Exact dimer ground states of a spin-1 chain with one dimer per cell

Each cell n ∈ ℤ has spins aₙ and bₙ of length 1 (ħ = 1), in that order. With Tₙ = aₙ + bₙ,

H = D + λV, D = Σₙ 0.5 Tₙ², V = Σₙ [bₙ·Tₙ₊₂ + bₙ·Tₙ₊₁ + 2 aₙ₊₂·Tₙ].

Singlets on these dimers have energy 0. Bracket the range −λ₋ ≤ λ ≤ λ₊ in which no state is lower.

Bounds are rounded outwards (lower ones down, upper ones up), but values after ≈ are rounded to the nearest. Percentages come from the printed bounds.

If C is a spin, or a sum of spins, outside a dimer of total spin T, and has length at most ℓ, then −r T²/2 ≤ C·T ≤ ℓ T²/2, with r = 1 for ℓ = ½ and ℓ + 1 otherwise, the triplet being the worst case. H ≥ 0 as long as each dimer's term in D pays for its terms in λV.

For λ > 0, the terms of V, grouped by dimer, obey (bₙ₋₂ + bₙ₋₁ + aₙ₊₂)·Tₙ + aₙ₊₂·Tₙ ≥ −(4 + 2) Tₙ²/2, so λ₊ ≥ 1/6. H is also the sum of the translates of

0.3 T₁² + 0.05 T₂² + 0.15 T₃² + λ[b₁·T₃ + 0.7 b₁·T₂ + 0.3 b₂·T₃ + 2 a₃·T₁],

which on a₁…b₃ first turns negative at |λ| = 0.2098 for total spin 0, 0.1841 for 1, 0.2046 for 2 and 0.2355 for 3 (and no sooner for any other), so λ₊ ≥ 0.184.

Any state with ⟨λV⟩ < 0 wins once |λ| > ⟨D⟩/|⟨V⟩|. Trial states that gained little or nothing are left out. As a product state that repeats every cell, couple b₁ with a₃ to a singlet, so that ⟨b₁·a₃⟩ = −2. Per cell this has ⟨D⟩ = 2 and ⟨V⟩ = −6, so λ₊ ≤ 1/3. Matrix-product states of bond dimension χ give λ₊ ≤ 0.6843/2.7447 ≤ 0.2494 (χ = 4), 0.3558/1.4950 ≤ 0.238 (χ = 8), 0.3504/1.5108 ≤ 0.232 (χ = 16) and 0.3523/1.5325 ≤ 0.2299 (χ = 32). Sharing each term among its copies in a cluster, equally or optimally, gives these lower bounds on λ₊:

best cluster tried of each length | equal shares | optimized | short of 0.2299 by | time
a₁…b₃ | 0.138 | 0.184 | 20% | 0.08 s
a₁…a₄ | 0.156 | 0.185 | 20% | 0.3 s
a₁…b₄ | 0.186 | 0.193 | 16% | 4 s

So 0.193 ≤ λ₊ ≤ 0.2299. The lower bound comes from the row a₁…b₄, and the upper from the state with χ = 32, by separate certificates that are not printed.

For λ < 0, the terms of −V, grouped by dimer, obey −(bₙ₋₂ + bₙ₋₁ + aₙ₊₂)·Tₙ − aₙ₊₂·Tₙ ≥ −(3 + 1) Tₙ²/2, so λ₋ ≥ 1/4. H is also the sum of the translates of

0.26 T₁² + 0.07 T₂² + 0.17 T₃² + λ[b₁·T₃ + 0.56 b₁·T₂ + 0.44 b₂·T₃ + 2 a₃·T₁],

which on a₁…b₃ first turns negative at |λ| = 0.2781 for total spin 1, 0.2800 for 2, 0.3075 for 3 and 0.3238 for 4 (and no sooner for any other), so λ₋ ≥ 0.278.

As a product state that repeats every cell, point a₁, b₁ up. Per cell this has ⟨D⟩ = 3 and ⟨V⟩ = 8, so λ₋ ≤ 3/8 ≈ 0.3750. Matrix-product states give λ₋ ≤ 0.9095/2.6140 ≤ 0.348 (χ = 8), 0.7362/2.1769 ≤ 0.3382 (χ = 16) and 0.7407/2.2173 ≤ 0.3341 (χ = 32). The shares printed above for a₁…b₃ are rounded, so its optimized bound below is higher. Clusters give these lower bounds on λ₋:

best cluster tried of each length | equal shares | optimized | short of 0.3341 by | time
a₁…b₃ | 0.212 | 0.279 | 16% | 0.1 s
b₁…b₄ | 0.198 | 0.279 | 16% | 0.4 s
a₁…b₄ | 0.270 | 0.288 | 14% | 4 s

So 0.288 ≤ λ₋ ≤ 0.3341. The lower bound comes from the row a₁…b₄, and the upper from the state with χ = 32, by separate certificates that are not printed.